Borromean windows of AAABB and its parts, in barrier-ringed wells

Particles move in the three-dimensional continuum at zero total momentum, with H = Σkᵢpᵢ² + gΣxᵢⱼ v(rᵢⱼ), p = −i∇ and v(r) = −exp(−r²) + 0.3 exp(−(r/1.5)²). Here k = ħ²/2m is 1 for A and 1/3 for B, and x is 0 for AA, 1 for AB and 0.25 for BB. Like particles are bosons. For AAB, ABB, AAAB, AABB and AAABB, numbered as written, bound the critical g above which H has negative spectrum. Which can be bound while none of their parts is?

Bounds are rounded outwards (lower ones down, upper ones up), which can only narrow a proved window. The table's ratios come from the printed bounds, and are also rounded outwards.

Counting nodes at zero energy shows that p² + gv first binds at g₀ ∈ [6.4118, 6.4119]. So a pair binds at g₀(kᵢ + kⱼ)/x, which is in [8.549, 8.550] for AB and [17.098, 17.099] for BB.
If the kinetic energy T is at least Σaᵢⱼpᵢⱼ², with each pᵢⱼ conjugate to rᵢⱼ, then H ≥ 0 for g ≤ g₀ min(a/x). The naive shares (kᵢ + kⱼ)/(number of bodies − 1) drop each pair's overall motion, and Hall and Post's (kᵢ + kⱼ)(mᵢ + mⱼ)/Σm do not. Better still, take a simplex with squared edges Dᵢⱼ, put (Dⱼₗ − Dᵢₗ)/2Dᵢⱼ of each spectator's pₗ into pᵢⱼ, match T whenever pᵢ = −pⱼ and the rest vanish, and tune D until a is nearly proportional to x. Shares and their equations are exact rationals, used unrounded, and decimals of a/x are rounded down. In the other direction, a trial state has negative energy above g = ⟨T⟩/⟨−Σxv⟩.

AAB. For AB, the naive a/x = 2/3 gives 4.274, and Hall and Post's 16/15 gives 6.839. Edges D₁₂ = 61 and D₁₃ = 35 give p₁₂ = (p₁ − p₂)/2 and p₁₃ = (p₁ − p₃)/2 − (13/35)p₂. Matching needs
a₁₂ + 1.5188 a₁₃ ≈ 2
(1/4) a₁₂ + 1.0165 a₁₃ ≈ 1.333
so T ≈ 0.01260 p₁₂² + 1.309 (p₁₃² + p₂₃²). Now a/x ≥ 1.308, and nothing binds up to 8.386.

ABB. For AB and BB, the naive a/x = (2/3, 4/3) gives 4.274, and Hall and Post's (16/21, 16/7) gives 4.885. Edges D₁₂ = 13 and D₂₃ = 12 give p₁₂ = (p₁ − p₂)/2 − (1/26)p₃ and p₂₃ = (p₂ − p₃)/2. Matching needs
(218/169) a₁₂ + (1/4) a₂₃ = 4/3
(72/169) a₁₂ + a₂₃ = 2/3
so T = (1183/1200) (p₁₂² + p₁₃²) + (37/150) p₂₃². Now a/x ≥ (0.9858, 0.9866), and nothing binds up to 6.320.

AAAB. For AB, the naive a/x = 4/9 gives 2.849, and Hall and Post's 8/9 gives 5.699. Edges D₁₂ = 65 and D₁₄ = 37 give p₁₂ = (p₁ − p₂)/2 and p₁₄ = (p₁ − p₄)/2 − (14/37)(p₂ + p₃). Matching needs
(3/2) a₁₂ + 1.5431 a₁₄ ≈ 2
(1/2) a₁₂ + 1.0296 a₁₄ ≈ 1.333
so T ≈ 0.002205 (p₁₂² + p₁₃² + p₂₃²) + 1.294 (p₁₄² + p₂₄² + p₃₄²). Now a/x ≥ 1.293, and nothing binds up to 8.290.

AABB. For AB and BB, the naive a/x = (4/9, 8/9) gives 2.849, and Hall and Post's (2/3, 2) gives 4.274. Edges D₁₂ = 82, D₁₃ = 54 and D₃₄ = 39 give p₁₂ = (p₁ − p₂)/2, p₁₃ = (p₁ − p₃)/2 − (7/27)p₂ − (5/36)p₄ and p₃₄ = (p₃ − p₄)/2. Matching needs
a₁₂ + 2.3059 a₁₃ ≈ 2
(1/4) a₁₂ + 1.4806 a₁₃ + (1/4) a₃₄ ≈ 1.333
0.5216 a₁₃ + a₃₄ ≈ 0.6667
so T ≈ 0.01322 p₁₂² + 0.8616 (p₁₃² + p₁₄² + p₂₃² + p₂₄²) + 0.2172 p₃₄². Now a/x ≥ (0.8616, 0.8689), and nothing binds up to 5.524.

AAABB. For AB and BB, the naive a/x = (1/3, 2/3) gives 2.137, and Hall and Post's (16/27, 16/9) gives 3.799. Edges D₁₂ = 66, D₁₄ = 42 and D₄₅ = 26 give p₁₂ = (p₁ − p₂)/2, p₁₄ = (p₁ − p₄)/2 − (2/7)(p₂ + p₃) − (4/21)p₅ and p₄₅ = (p₄ − p₅)/2. Matching needs
(3/2) a₁₂ + (121/49) a₁₄ = 2
(1/2) a₁₂ + (311/196) a₁₄ + (1/4) a₄₅ = 4/3
(169/294) a₁₄ + a₄₅ = 2/3
so T = (4/729) (p₁₂² + p₁₃² + p₂₃²) + (196/243) (p₁₄² + p₁₅² + p₂₄² + p₂₅² + p₃₄² + p₃₅²) + (148/729) p₄₅². Now a/x ≥ (0.8065, 0.8120), and nothing binds up to 5.171.

Sums of correlated Gaussians (their number and time in brackets) give upper bounds. A cluster also has negative spectrum once any part of it does, which gives the better upper bound 8.550 for AAB (from AB) and 8.550 for AAAB (from AB). The last column is the critical g relative to the g at which one of the cluster's pairs first binds, so it is at most 1.
cluster | critical g ≥ | ≤, small basis | ≤, large basis | ratio
AAB | 8.386 | 8.630 (8, 0.1 s) | 8.551 (32, 0.9 s) | [0.980, 1.000]
ABB | 6.320 | 7.216 (8, 0.2 s) | 7.208 (32, 1.2 s) | [0.739, 0.844]
AAAB | 8.290 | 8.725 (6, 0.1 s) | 8.553 (28, 3.2 s) | [0.969, 1.000]
AABB | 5.524 | 6.446 (10, 0.4 s) | 6.441 (48, 8.8 s) | [0.646, 0.754]
AAABB | 5.171 | 6.063 (6, 1.0 s) | 6.052 (28, 17 s) | [0.604, 0.708]
For AAB no window below the pair's 8.549 is proved. ABB is bound with no bound part for 7.208 < g ≤ 8.549. For AAAB no window below the pair's 8.549 is proved. AABB has negative spectrum before any pair does, but ABB is only excluded up to 6.320, so which of them binds first is undecided. AAABB has negative spectrum before any pair does, but AABB is only excluded up to 5.524, so which of them binds first is undecided.